Relaxation rate of a birth–death process with stimulated and spontaneous emission

A count n = 0, 1, 2, … rises by one at rate b(n) = 12n/(n + 5) + (n + 1) (saturating self-activation + stimulated and spontaneous emission) and falls by one at rate d(n) = 3n (decay). Bound the generator's gap Δ, with no cut-off on n.

Bounds are rounded outwards (lower ones down, upper ones up). Percentages come from the printed bounds.

For any observable f, the differences f(n+1) − f(n) decay under a tridiagonal matrix whose row n is −d(n), a(n) = b(n) + d(n+1), −b(n+1). Constants drop out, so its lowest level is Δ. A positive trial vector with successive ratios v(n) gives Chen's Barta-type bound Δ ≥ inf κ(n), κ = a(n) − d(n)/v(n−1) − b(n+1)v(n).
With v = 1, κ = (2n² + 22n)/[(n + 5)(n + 6)], and runs 0, 4/7, 13/14, 7/6, 4/3, 16/11, …. Its least value is at n = 0, and gives no bound.

From π(n+1)/π(n) = b(n)/d(n+1), the equilibrium π runs 0.4903, 0.1634, 0.1090, 0.0778, 0.0551, 0.0380, 0.0253, 0.0163, 0.0102, 0.0062, 0.0037, 0.0021, …, with median 1. Hardy's inequality gives Δ ≥ 1/(4B), where B is the largest product of a tail's probability and the resistance Σ1/(πb) between it and the median. From the unrounded π, the largest on each side are 1/b(0) = 1 for n = 0 and 0.159 × 4.47 for n ≥ 4. So Δ ≥ 1/(4 × 1) ≥ 0.250.

To force κ ≥ x, take p(n) = b(n+1)v(n) from the pivots p(n) = a(n) − x − b(n)d(n)/p(n−1):
n | b | d | a | p at x = 0.88, rounded down | at 0.89, up
0 | 1 | 0 | 4 | 3.12 | 3.11
1 | 4 | 3 | 10 | 5.273 | 5.252
2 | 45/7 | 6 | 108/7 | 7.233 | 7.195
3 | 8.5 | 9 | 20.5 | 9.043 | 8.978
4 | 31/3 | 12 | 76/3 | 10.74 | 10.64
5 | 12 | 15 | 30 | 12.36 | 12.2
6 | 149/11 | 18 | 380/11 | 13.93 | 13.68
7 | 15 | 21 | 39 | 15.5 | 15.09
8 | 213/13 | 24 | 564/13 | 17.13 | 16.44
9 | 124/7 | 27 | 334/7 | 18.91 | 17.74
10 | 19 | 30 | 52 | 20.97 | 18.98
11 | 20.25 | 33 | 56.25 | – | 20.16
12 | 365/17 | 36 | 1028/17 | – | 21.25
13 | 68/3 | 39 | 194/3 | – | 22.18
14 | 453/19 | 42 | 1308/19 | – | 22.81
15 | 25 | 45 | 73 | – | 22.79
16 | 183/7 | 48 | 540/7 | – | 21.2
17 | 300/11 | 51 | 894/11 | – | 14.78
18 | 653/23 | 54 | 1964/23 | – | −19.22
As p(10) ≥ b(11), continue with v = 1. Then κ(11 + j) − 0.88 ≥ (28j² + 924j + 6116)/[25(j + 16)(j + 17)] ≥ 0, so Δ ≥ 0.88. The pivot −19.22 shows that a finite block has a level at or below 0.89, so Δ ≤ 0.89.

The same two tests, with x optimized:
pivots kept | tail v | Δ ≥ | Δ ≤ | width over the best upper bound | seconds
3 | 1 | 0.524 | 1.78 | 141% | 0.1
7 | 1 | 0.841 | 1.04 | 22% | 0.1
10 | 1 | 0.8803 | 0.927 | 5.3% | 0.1
14 | 1 | 0.88746 | 0.8927 | 0.59% | 0.1
17 | 1 | 0.887956 | 0.88879 | 0.094% | 0.1
21 | 1 | 0.888020 | 0.888079 | 0.0066% | 0.1
24 | 1 | 0.888024 | 0.888031 | <0.001% | 0.1

So 0.888024 ≤ Δ ≤ 0.888031, a width of under 0.001% of the upper bound. Hardy reaches 28% of that bound. The test function n has ⟨b⟩/Var n ≈ 4.57/4.75, about 1.08 times that bound (uncertified).